Density-matrix bounds for thionitrous acid (HSNO) as the N–O bond stretches, (8e, 8o)

The model geometry is planar Cs, with these bond lengths in Å: N–S 1.87; N–O 1.16; S–H 1.35. Angles: O–N–S 116°, H–S–N 90°. Dihedral: H–S–N–O 180°. From there N–O is set to r = 1.16, 1.4, 1.7, 2, 2.3 and 2.9 Å, the pieces moving rigidly. At each point H is the Coulomb Hamiltonian of 8 electrons in the 8 natural orbitals of a ¹A′ CASSCF/cc-pVDZ solution, with 12 inner orbitals (10 a′, 2 a″) kept full. This finite model is defined by its integrals in double precision, and its lower bounds say nothing about the continuum.

Orbitals at 1.16 Å (Cs labels; main atomic weights):
1 (a′): σ(N–O, S–H); S 3p 37%, H 1s 27%, O 2p 18%
2 (a′): σ(N–O, S–H); O 2p 37%, N 2p 26%, S 3p 18%
3 (a′): σ(N–S); N 2p 51%, S 3p 46%
4 (a″): π(N–O); O 2p 58%, N 2p 40%
5 (a″): π*(N–O); N 2p 55%, O 2p 40%
6 (a′): σ*(N–S); S 3p 45%, N 2p 36%
7 (a′): σ*(N–O, S–H); H 1s 23%, N 2p 21%, O 2p 18%
8 (a′): σ*(N–O, S–H); H 1s 28%, S 3p 23%, N 2p 17%

E(r) is H's lowest singlet eigenvalue, in millihartree (mEh) from −527.325 hartree. The correlation energy will mean its depth below the restricted Hartree–Fock solution of H that is reached from Φ, the closed-shell determinant of these orbitals with most weight in that state. How do the lower bounds hold up along this path, and do MP2 or coupled cluster fall below them?

Energy bounds are rounded outwards (lower ones down, upper ones up), and MP2, CCSD and CCSD(T) energies towards E. The bounds' gaps, and the percentages that follow, come from the printed numbers.

⟨H⟩ is linear in the one- and two-electron density matrices (the moments), so its minimum under conditions that every state obeys is a lower bound, here certified in interval arithmetic. The minimizing moments are called the optimum. With annihilators a, occupations n = a†a and their total N, ⟨B†B⟩ ≥ 0 for any linear combination B of monomials aa (D), a†a† (Q) or a†a (G). For aaa (T1) or a†aa (T2), the three-electron terms cancel in ⟨B†B + BB†⟩ ≥ 0. The moments are spin-invariant, and obey the sum rules ⟨X(N − 8)⟩ = ⟨XS_z⟩ = 0 for X = 1 or a†a.

Full CI gives the trial state Ψ (¹A′), which is numerically exact, so the gaps below are the lower bounds' own slack.
r | natural occupations | weight of Φ | correlation energy | E ≤
1.16 Å | 1.98 1.98 1.95 1.92 0.08 0.05 0.02 0.02 | 0.91 | 139 | −138.458
1.4 Å | 1.98 1.94 1.94 1.83 0.17 0.07 0.05 0.02 | 0.86 | 190 | −106.572
1.7 Å | 1.98 1.94 1.84 1.62 0.38 0.16 0.06 0.02 | 0.72 | 244 | −35.13
2 Å | 1.98 1.93 1.59 1.30 0.70 0.41 0.07 0.02 | 0.49 | 244 | 0.06
2.3 Å | 1.98 1.93 1.34 1.11 0.89 0.66 0.07 0.02 | 0.32 | 249 | 8.015
2.9 Å | 1.98 1.93 1.11 1.02 0.98 0.89 0.07 0.02 | 0.21 | 257 | 10.151

Lower bounds, with each gap as a share of the correlation energy:
r | DQ | DQG | DQG+T1 | DQG+T1+T2
1.16 Å | −887 (539%) | −146.46 (5.8%) | −141.09 (1.9%) | −138.885 (0.31%)
1.4 Å | −1325 (641%) | −120.20 (7.2%) | −111.92 (2.8%) | −107.865 (0.68%)
1.7 Å | −1514 (606%) | −55.3 (8.3%) | −43.02 (3.2%) | −37.86 (1.1%)
2 Å | −1582 (648%) | −16.76 (6.9%) | −5.65 (2.3%) | −2.14 (0.90%)
2.3 Å | −1631 (658%) | −6.23 (5.7%) | 5.07 (1.2%) | 7.028 (0.40%)
2.9 Å | −1698 (665%) | −0.02 (4.0%) | 8.840 (0.51%) | 9.862 (0.11%)
mean seconds | 0.1 | 0.2 | 0.5 | 4.0

Next is the DQG optimum, uncertified. An eigenvalue is the least value of a condition's mean square over B with coefficients of norm 1 (– if above −10⁻⁵).
r | DQG gap | largest difference from Ψ's occupations | T1 eigenvalue | T2 eigenvalue | gap closed by T1
1.16 Å | 8.002 | 0.0093 | −0.0066 | −0.010 | 67%
1.4 Å | 13.628 | 0.019 | −0.011 | −0.017 | 61%
1.7 Å | 20.17 | 0.020 | −0.023 | −0.039 | 61%
2 Å | 16.82 | 0.016 | −0.038 | −0.060 | 66%
2.3 Å | 14.245 | 0.048 | −0.056 | −0.093 | 79%
2.9 Å | 10.171 | 0.034 | −0.062 | −0.10 | 87%

At 1.16 Å, Ψ has the leading weights |22220000⟩ 0.915, |22202000⟩ 0.029, |22020200⟩ 0.022 (digits are occupations of that point's natural orbitals, in order). The DQG optimum violates T1, for example on orbitals 3 [σ(N–S)], 4 [π(N–O)], 5 [π*(N–O)] and 6 [σ*(N–S)]. Take B₁ = a₆↓a₆↑a₄↑ and B₂ = a₆↑a₅↓a₃↑ (braces are anticommutators).
rounded mean of | Ψ | DQG
{B₁†, B₁} = n₄↑n₆↑n₆↓ + (1−n₄↑)(1−n₆↑)(1−n₆↓) = 1 − n₄↑ − n₆↑ − n₆↓ + n₄↑n₆↑ + n₄↑n₆↓ + n₆↑n₆↓ | 0.0581 | 0.0601
{B₂†, B₂} = n₃↑n₅↓n₆↑ + (1−n₃↑)(1−n₅↓)(1−n₆↑) | 0.0015 | −0.0005
{B₁†, B₂} = −[n₆↑ + (1−n₆↑)]a†₄↑a†₆↓a₅↓a₃↑ = −a†₄↑a†₆↓a₅↓a₃↑ | −0.0063 | −0.0142
The last column's −0.0005 for B₂ is already impossible, and the cross term makes it worse. For B = B₁ + 3B₂, ⟨B†B + BB†⟩ = 0.0601 − 9×0.0005 − 6×0.0142 = −0.0296, against 0.0338 in Ψ. Alone, this 2×2 block gives E ≥ −146.21, closing 3.1% of the gap.

That optimum also violates T2, for example on orbitals 3 [σ(N–S)], 4 [π(N–O)], 5 [π*(N–O)] and 6 [σ*(N–S)]. Take B₁ = a†₃↓a₆↓a₄↑ and B₂ = a†₃↓a₅↓a₃↑.
rounded mean of | Ψ | DQG
{B₁†, B₁} = (1−n₃↓)n₄↑n₆↓ + n₃↓(1−n₄↑)(1−n₆↓) = n₃↓ − n₃↓n₄↑ − n₃↓n₆↓ + n₄↑n₆↓ | 0.0593 | 0.0591
{B₂†, B₂} = n₃↑(1−n₃↓)n₅↓ + (1−n₃↑)n₃↓(1−n₅↓) | 0.0023 | −0.0004
{B₁†, B₂} = [(1−n₃↓) + n₃↓]a†₄↑a†₆↓a₅↓a₃↑ = a†₄↑a†₆↓a₅↓a₃↑ | 0.0063 | 0.0142
The last column's −0.0004 for B₂ is already impossible, and the cross term makes it worse. For B = B₁ − 3B₂, ⟨B†B + BB†⟩ = 0.0591 − 9×0.0004 − 6×0.0142 = −0.0297, against 0.0422 in Ψ. Alone, this 2×2 block gives E ≥ −146.31, closing 1.9% of the gap.

At 1.7 Å, where the DQG gap is largest in mEh, Ψ has the leading weights |22220000⟩ 0.717, |22202000⟩ 0.139, |22111100⟩ 0.040. The DQG optimum violates T1, for example on orbitals 3 [σ(N–O)], 4 [π(N–O)], 5 [π*(N–O)] and 6 [σ*(N–O)]. Take B₁ = a₅↓a₄↑a₃↑ and B₂ = a₆↑a₃↓a₃↑.
rounded mean of | Ψ | DQG
{B₁†, B₁} = n₃↑n₄↑n₅↓ + (1−n₃↑)(1−n₄↑)(1−n₅↓) = 1 − n₃↑ − n₄↑ − n₅↓ + n₃↑n₄↑ + n₃↑n₅↓ + n₄↑n₅↓ | 0.003 | 0.001
{B₂†, B₂} = n₃↑n₃↓n₆↑ + (1−n₃↑)(1−n₃↓)(1−n₆↑) | 0.003 | 0.000
{B₁†, B₂} = [n₃↑ + (1−n₃↑)]a†₄↑a†₅↓a₆↑a₃↓ = a†₄↑a†₅↓a₆↑a₃↓ | 0.001 | 0.009
In the last column B₂ has a mean square of about zero, which by Cauchy–Schwarz leaves no room for such a cross term. For B = B₁ − B₂, ⟨B†B + BB†⟩ = 0.001 + 0.000 − 2×0.009 = −0.017, against 0.004 in Ψ. Alone, this 2×2 block gives E ≥ −54.52, closing 3.9% of the gap.

That optimum also violates T2, for example on orbitals 3 [σ(N–O)], 4 [π(N–O)] and 6 [σ*(N–O)]. Take B₁ = a†₆↓a₆↑a₃↑ and B₂ = a†₄↓a₄↑a₃↑.
rounded mean of | Ψ | DQG
{B₁†, B₁} = n₃↑n₆↑(1−n₆↓) + (1−n₃↑)(1−n₆↑)n₆↓ = n₆↓ + n₃↑n₆↑ − n₃↑n₆↓ − n₆↑n₆↓ | 0.019 | 0.008
{B₂†, B₂} = n₃↑n₄↑(1−n₄↓) + (1−n₃↑)(1−n₄↑)n₄↓ | 0.004 | −0.002
{B₁†, B₂} = [n₃↑ + (1−n₃↑)]a†₄↓a†₆↑a₆↓a₄↑ = a†₄↓a†₆↑a₆↓a₄↑ | 0.004 | 0.012
The last column's −0.002 for B₂ is already impossible, and the cross term makes it worse. For B = B₁ − B₂, ⟨B†B + BB†⟩ = 0.008 − 0.002 − 2×0.012 = −0.018, against 0.015 in Ψ. Alone, this 2×2 block gives E ≥ −54.64, closing 3.3% of the gap.

At 2.9 Å, Ψ has the leading weights |22111100⟩ 0.228, |22220000⟩ 0.213, |22202000⟩ 0.199. The DQG optimum violates T1, for example on orbitals 3 [σ(N–O)], 4 [π(N–O)], 5 [π*(N–O)] and 6 [σ*(N–O)]. Take B₁ = a₆↑a₄↓a₄↑ and B₂ = a₅↑a₄↑a₃↓.
rounded mean of | Ψ | DQG
{B₁†, B₁} = n₄↑n₄↓n₆↑ + (1−n₄↑)(1−n₄↓)(1−n₆↑) = 1 − n₄↑ − n₄↓ − n₆↑ + n₄↑n₄↓ + n₄↑n₆↑ + n₄↓n₆↑ | 0.374 | 0.482
{B₂†, B₂} = n₃↓n₄↑n₅↑ + (1−n₃↓)(1−n₄↑)(1−n₅↑) | 0.161 | 0.024
{B₁†, B₂} = −[n₄↑ + (1−n₄↑)]a†₄↓a†₆↑a₅↑a₃↓ = −a†₄↓a†₆↑a₅↑a₃↓ | 0.244 | 0.177
In the last column the cross term's size exceeds the Cauchy–Schwarz limit √(0.482×0.024) = 0.108. For B = B₁ − 2B₂, ⟨B†B + BB†⟩ = 0.482 + 4×0.024 − 4×0.177 = −0.130, against 0.042 in Ψ. Alone, this 2×2 block, the better of two tried, gives E ≥ 0.11, closing 1.3% of the gap.

MP2, CCSD (iterated from the CISD amplitudes) and CCSD(T) are floating-point values for the same H, on the restricted Hartree–Fock solution that Φ relaxes to. A value below a lower bound is marked with the first rung that shows it. A – means that the method was not run, the reference being too poor, or did not converge. Unmarked values lie above E.
r | HOMO–LUMO gap (hartree) | MP2 | CCSD | CCSD(T)
1.16 Å | 0.78 | −112.2 | −137.47 | −137.84
1.4 Å | 0.60 | −80.2 | −102.7 | −104.4
1.7 Å | 0.48 | 102.9 | −17.9 | −62.7 < DQG
2 Å | 0.52 | 200.9 | 6.7 | −75.2 < DQG
2.3 Å | 0.52 | 221.9 | – | –
2.9 Å | 0.52 | 235.2 | – | –
CCSD(T) is below this H's exact energy at 1.7 Å and 2 Å, at 2 Å by at least −2.14 − (−75.2) = 73.06 mEh (30% of the correlation energy).

One point's lower bound and another's upper bound enclose E(2.9 Å) − E(1.16 Å), which the trial energies put at 148.609.
conditions | at least | at most | width over that
DQG | −0.02 − (−138.458) = 138.438 | 10.151 − (−146.46) = 156.611 | 12%
DQG+T1 | 8.840 − (−138.458) = 147.298 | 10.151 − (−141.09) = 151.241 | 2.7%
DQG+T1+T2 | 9.862 − (−138.458) = 148.32 | 10.151 − (−138.885) = 149.036 | 0.48%
DQG proves that 1.16 Å is the lowest of these points in this orbital space, whereas DQ cannot rule out 1.4 Å, 1.7 Å, 2 Å, 2.3 Å or 2.9 Å.